Diffusion coefficient of an exclusion process whose hops depend on four neighbours

Each site of an infinite chain is empty (0) or holds a particle (1). Strings of adjacent sites change at these rates:
001000 ⇌ 000100: 1 both ways
001001 ⇌ 000101: 1 both ways
001010 ⇌ 000110: 2 both ways
011000 ⇌ 010100: 2 both ways
011001 ⇌ 010101: 2 both ways
011010 ⇌ 010110: 1 both ways
011011 ⇌ 010111: 1 both ways
101000 ⇌ 100100: 1 both ways
101001 ⇌ 100101: 1 both ways
101010 ⇌ 100110: 2 both ways
111010 ⇌ 110110: 1 both ways
In equilibrium the sites are independent, and 0, 1 have probabilities 1/3, 2/3. Particles are conserved, so there is no gap: if nothing else is conserved, hydrodynamics predicts that a wave of small wave number k relaxes at the rate Dk². Bound the Green–Kubo coefficient D.

Bounds are rounded outwards (lower ones down, upper ones up). Percentages come from the printed bounds, and the one after “at least” is rounded down.

The density is 2/3, and the particle number's variance per site is χ = 2/9. By the Varadhan–Spohn formula, Dχ is the infimum of ΣPc(d + δG)². The sum is over the forward moves, of probability P, rate c and particle displacement d, and δG is the change in any weighted count G of local patterns. G = 0 gives Dχ ≤ (2/729) + (4/729) + (4/729)(2) + (4/729)(2) + (8/729)(2) + (8/729) + (16/729) + (4/729) + (8/729) + (8/729)(2) + (16/729) = 106/729, so D ≤ 53/81.

Upper bounds. Let N count a pattern, with * for any site. Scaling one count optimally removes b²/A, where b = ΣPc·d·δG and A = ΣPc·δG². For G = N(1*111) − N(111*1), the flux Pc, in units of 1/59049, splits by (d, δG) as (1, 0): 6410, (1, 1): 2048, (1, 2): 128. The distinct gains from a pattern of up to 5 sites that contains no 0, alone or less its mirror image:
G | b | A | D ≤
N(1*11) | 32/2187 | 320/6561 | 0.6346
N(1**11) | 64/6561 | 0.1504 | 0.6515
N(1*111) | 128/6561 | 320/6561 | 0.6193
N(1*11) − N(11*1) | 64/2187 | 592/6561 | 0.6117
N(1**11) − N(11**1) | 128/6561 | 0.07208 | 0.6306
N(1*111) − N(111*1) | 256/6561 | 0.04335 | 0.4963

Lower bounds. Take other reversible rates a, of either sign, on the same moves, such that forward minus backward rates in a window equal h(window less its last site) − h(window less its first). Then ΣPa·δG = 0 for every G, and Cauchy–Schwarz gives Dχ ≥ (ΣPad)²/Σ(Pa²/c).
With each rule padded to 6 sites, take a = −1 for 001000→000100, −1 for 001001→000101, 1 for 001010→000110, 1 for 011000→010100, 1 for 011001→010101, 2 for 011010→010110, 1 for 011011→010111, −1 for 101000→100100, −1 for 101001→100101, 1 for 101010→100110, 1 for 111010→110110. Then h = −[**1**] + 2[**11*] − [**111] − 2[*1*1*] + [*1*11] + 2[*11**] − [*111*] + [11*1*] − [111**], where brackets test a pattern. So Dχ ≥ (2/27)²/(94/729), and D ≥ 9/47.

Optimizing over all patterns, or all such rates, within a window:
sites | independent choices of a | D ≥ | D ≤ | seconds
2 | – | – | 0.6544 | <0.01
3 | – | – | 0.6544 | <0.01
4 | – | – | 0.6117 | <0.01
5 | – | – | 0.4923 | 0.01
6 | 1 | 0.1914 | 0.4528 | 0.04
7 | – | – | 0.4311 | 0.1
8 | 3 | 0.2185 | 0.4130 | 0.7
10 | 14 | 0.2968 | – | 1

So 0.2968 ≤ D ≤ 0.4130, a width of 28% of the upper bound. The uncorrelated estimate G = 0 is too high by at least 58%. With the same rates at other densities (a on 8 sites, G on 7):
density | bound from G = 0 | D ≥ | D ≤
2/11 | 1.189 | 0.6440 | 1.158
2/5 | 1.071 | 0.1281 | 0.8878
6/7 | 0.2853 | 0.1865 | 0.2111
18/19 | 0.1053 | 0.09034 | 0.09253